Effective mass along ∇y from the ground state's density, in an orthorhombic lattice with space group Pma2

In the infinite continuum, H = −∇² + (∇²√ρ)/√ρ has ground state √ρ, where

ρ = 1 − 0.25 C₁ − 0.25 C₂ − 0.35 C₃ + 0.35 C₄
C₁ = cos y
C₂ = sin z
C₃ = sin x sin y
C₄ = cos y cos z

The coordinates are the phases of the reciprocal basis vectors, in which ∇² = ∂x² + 1.5∂y² + 2∂z². For small k along ∇y the lowest band is φ|k|². Bound φ = m/m*, which is also a mean-field condensate's superfluid fraction at this density.

Bounds are rounded outwards (lower ones down, upper ones up). Percentages come from the printed numbers.

For periodic u, the state √ρ exp(iκ(y + u)) has energy κ²J, where J = ⟨ρ|∇(y + u)|²⟩ is a mean over the cell. The best u is exact to order κ², so φ = min J/1.5. Subdividing the cell proves 0.21 ≤ ρ ≤ 1.79, so φ ≥ 0.21. By Cauchy–Schwarz, any conserved current also gives a lower bound. A uniform one gives φ ≥ 1/⟨1/ρ⟩ ≥ 0.84, and straight streamlines (Leggett) the mean of each line's harmonic mean, φ ≥ 0.89. At fixed y, ρ averages to 1 − 0.25 cos y, so the best u(y) gives the harmonic mean of that, φ ≤ 0.969.

Any u has a residual r = ∇·ρ∇(y + u), and correcting it would lower J by exactly ⟨r (−∇·ρ∇)⁻¹ r⟩. Replacing ρ there by its extremes puts the minimum between J − R/0.21 and J − R/1.79, where R = ⟨r (−∇²)⁻¹ r⟩. These 14 waves are needed, with −∇²f = tf:

wave | t | mean square
f₁ = sin y | 1.5 | 1/2
f₂ = sin x cos y | 2.5 | 1/4
f₃ = sin y cos z | 3.5 | 1/4
f₄ = sin x | 1 | 1/2
f₅ = sin x cos z | 3 | 1/4
f₆ = sin y sin z | 3.5 | 1/4
f₇ = sin x cos y sin z | 4.5 | 1/8
f₈ = sin 2y | 6 | 1/2
f₉ = sin x cos 2y | 7 | 1/4
f₁₀ = sin 2y cos z | 8 | 1/4
f₁₁ = sin x cos 2y cos z | 9 | 1/8
f₁₂ = sin y sin 2z | 9.5 | 1/4
f₁₃ = cos 2x sin 2y | 10 | 1/4
f₁₄ = sin 2y cos 2z | 14 | 1/4

∇y·∇C₁ = −1.5 f₁, ∇y·∇C₂ = 0, ∇y·∇C₃ = 1.5 f₂ and ∇y·∇C₄ = −1.5 f₃. So u = 0 has r = 0.375 f₁ − 0.525 f₂ − 0.525 f₃ and R = 0.375²×(1/2)/1.5 + 0.525²×(1/4)/2.5 + 0.525²×(1/4)/3.5 ≈ 0.09413, giving 0.701 ≤ φ ≤ 0.965, which gains nothing from below. Next vary u in f₁, f₂ and f₃.

−∇·(C₁∇f₁) = (3/2) f₈
−∇·(C₂∇f₁) = (3/2) f₆
−∇·(C₃∇f₁) = −(3/2) f₉
−∇·(C₄∇f₁) = (3/2) f₁₀
−∇·(C₁∇f₂) = (1/2) f₄ + 2 f₉
−∇·(C₂∇f₂) = (5/2) f₇
−∇·(C₃∇f₂) = (3/4) f₈ − (5/4) f₁₃
−∇·(C₄∇f₂) = (1/2) f₅ + 2 f₁₁
−∇·(C₁∇f₃) = (5/2) f₁₀
−∇·(C₂∇f₃) = (11/4) f₁₂
−∇·(C₃∇f₃) = f₅ − (5/2) f₁₁
−∇·(C₄∇f₃) = (3/4) f₈ + (7/4) f₁₄

With coefficients c₁, c₂ and c₃, J = 1.5 − 0.375 c₁ + 0.2625 c₂ + 0.2625 c₃ + 0.75 c₁² + 0.625 c₂² + 0.875 c₃². Near its minimum, u = 0.25 f₁ − 0.21 f₂ − 0.15 f₃ has J ≈ 1.4059 and
r = −0.02625 f₄ − 0.01575 f₅ + 0.09375 f₆ − 0.13125 f₇ + 0.078 f₈ − 0.23625 f₉ − 0.225 f₁₀ + 0.27825 f₁₁ − 0.103125 f₁₂ + 0.091875 f₁₃ + 0.091875 f₁₄.
Then R ≈ 0.00727 (its largest parts being 27% from f₉, 22% from f₁₀ and 15% from f₁₁), so 0.914 ≤ φ ≤ 0.935. The best u has the symmetry of ∇y·∇ρ, and all such waves up to a cutoff give:

symmetrized waves in u | J/1.5 ≤ | φ ≥ | φ ≤ | width/(1 − φ) | time
7 with t ≤ 3.5 | 0.937 | 0.916 | 0.935 | 28% | 1 ms
16 with t ≤ 8 | 0.9333 | 0.9255 | 0.9324 | 10% | 0.8 ms
36 with t ≤ 13.5 | 0.9320 | 0.9292 | 0.9316 | 3.5% | 1 ms
81 with t ≤ 24 | 0.93122 | 0.93093 | 0.93119 | 0.38% | 1 ms
179 with t ≤ 41 | 0.931141 | 0.931100 | 0.931136 | 0.052% | 3 ms
398 with t ≤ 72 | 0.9311286 | 0.9311268 | 0.9311284 | 0.0023% | 10 ms

So 1.0739657 ≤ m*/m ≤ 1.0739676. Second order in ρ − 1 gives 1 − 0.09413/1.5, which is provably too high, by about 8.9% of 1 − φ. Along ∇x, φ lies in [0.9869, 0.9870], so that direction is lighter. Along ∇z, φ lies in [0.9468, 0.9469], so that direction is lighter.

Changing the modulation gives:

ρ | second order | certified φ
1 − 0.125 C₁ − 0.125 C₂ − 0.175 C₃ + 0.175 C₄ | 0.9843 | [0.9839, 0.9840]
1 − 0.25 C₂ − 0.35 C₃ + 0.35 C₄ | 0.9685 | [0.9667, 0.9668]
1 − 0.25 C₁ − 0.35 C₃ + 0.35 C₄ | 0.9373 | [0.9326, 0.9327]
1 − 0.25 C₁ − 0.25 C₂ + 0.35 C₄ | 0.9556 | [0.9523, 0.9524]
1 − 0.25 C₁ − 0.25 C₂ − 0.35 C₃ | 0.9504 | [0.9474, 0.9475]